Is there a gap in a four-state chain with the moves 11 ↔ 20 and 22 ↔ 31?

Each site of an infinite chain has the states |0⟩, |1⟩, |2⟩, |3⟩, and H = Σhᵢ, where hᵢ acts on 2 consecutive sites as P₁ + P₂ + (1/2)P₃, with orthogonal projectors on
P₁: 3|11⟩ − |20⟩
P₂: |22⟩ − |31⟩
P₃: |03⟩
Bound Δ, the infimum of the positive spectrum over all finite defects and domain walls between zero-energy states.

All bounds are rounded outwards (lower ones down, upper ones up). The percentage after “at least” comes from the printed bounds, and is rounded down.

The moves conserve the count N(1) + 2N(2) + 3N(3). Up to period 3, the repeating patterns on which no term acts are 0, 3, 01, 12, 23, 001, 013, 021, 023, 132 and 233.

Upper bounds. H maps a finite defect in such patterns only to other shapes and positions of it, and any positive level among these is at least Δ. A search of thousands of defects for low levels gave these examples:
- …000 212 000…, …000 2111 000…, …000 2201 000… and …000 3101 000… form a closed class, which stays in place. On it 10H = [[1,−3,0,0], [−3,18,−3,0], [0,−3,6,−5], [0,0,−5,10]]. Here the lowest level is at most 0.03849, a root of 400x⁴ − 1400x³ + 1356x² − 284x + 9.
- …000 232 000…, …000 2311 000…, …000 2221 000… and …000 3121 000… form a closed class, which stays in place. On it 10H = [[1,−3,0,0], [−3,14,−5,0], [0,−5,10,−5], [0,0,−5,10]]. Here the lowest level is at most 0.01387, a root of 80x⁴ − 280x³ + 284x² − 76x + 1.
- …000 111232 000… belongs to a closed class of 12 shapes, which stays in place. Here the lowest level is at most 0.007164.

On 3 sites, h₁+h₂ splits the strings on which it acts into connected classes:
003 (and 5 more with this spectrum): 1/2
011 020 (and 5 more with this spectrum): [[9,−3], [−3,1]]/10, eigenvalues 0, 1
022 031: [[1,−1], [−1,2]]/2, characteristic polynomial 4x² − 6x + 1, eigenvalues (3 − √5)/4, (3 + √5)/4
111 120 201: [[18,−3,−3], [−3,1,0], [−3,0,1]]/10, eigenvalues 0, 1/10, 19/10
113 203: [[9,−3], [−3,6]]/10, characteristic polynomial 20x² − 30x + 9, eigenvalues (15 − 3√5)/20, (15 + 3√5)/20
211 220 310: [[9,−3,0], [−3,6,−5], [0,−5,5]]/10, characteristic polynomial x(20x² − 40x + 19), eigenvalues 0, (10 − √5)/10, (10 + √5)/10
221 311 320: [[5,−5,0], [−5,14,−3], [0,−3,1]]/10, characteristic polynomial x(20x² − 40x + 11), eigenvalues 0, (10 − 3√5)/10, (10 + 3√5)/10
222 231 312: [[2,−1,−1], [−1,1,0], [−1,0,1]]/2, eigenvalues 0, 1/2, 3/2

Lower bounds. Let εₘ be the least nonzero level of m consecutive terms with open ends. Terms more than 1 apart commute, so their products are ≥ 0, and ‖h‖ ≤ 1. Squaring the block and adding its translates, as Knabe did, then gives Δ ≥ (mεₘ − 1)/(m − 1), which no length below makes positive. A semidefinite program also looks for a γ for which H² − γH splits into positive m-term pieces and positive distant products, so Δ ≥ γ.
m | largest matrix | εₘ ≥ | in the class of | unknowns in the program | γ | seconds
2 | 3 | 1/10 | 111 | 3 | fails (≈ −0.80) | 0.01
3 | 6 | 0.0435 | 1113 | 30 | fails (≈ −0.12) | 0.05
4 | 9 | 0.0138 | 02221 | 211 | fails (≈ −0.040) | 0.2
5 | 15 | 0.0132 | 112221 | 1280 | fails (≈ −0.015) | 2

So Δ ≤ 0.007164, and none of these lower bounds is positive. The level ε₅ exceeds Δ by at least 84%.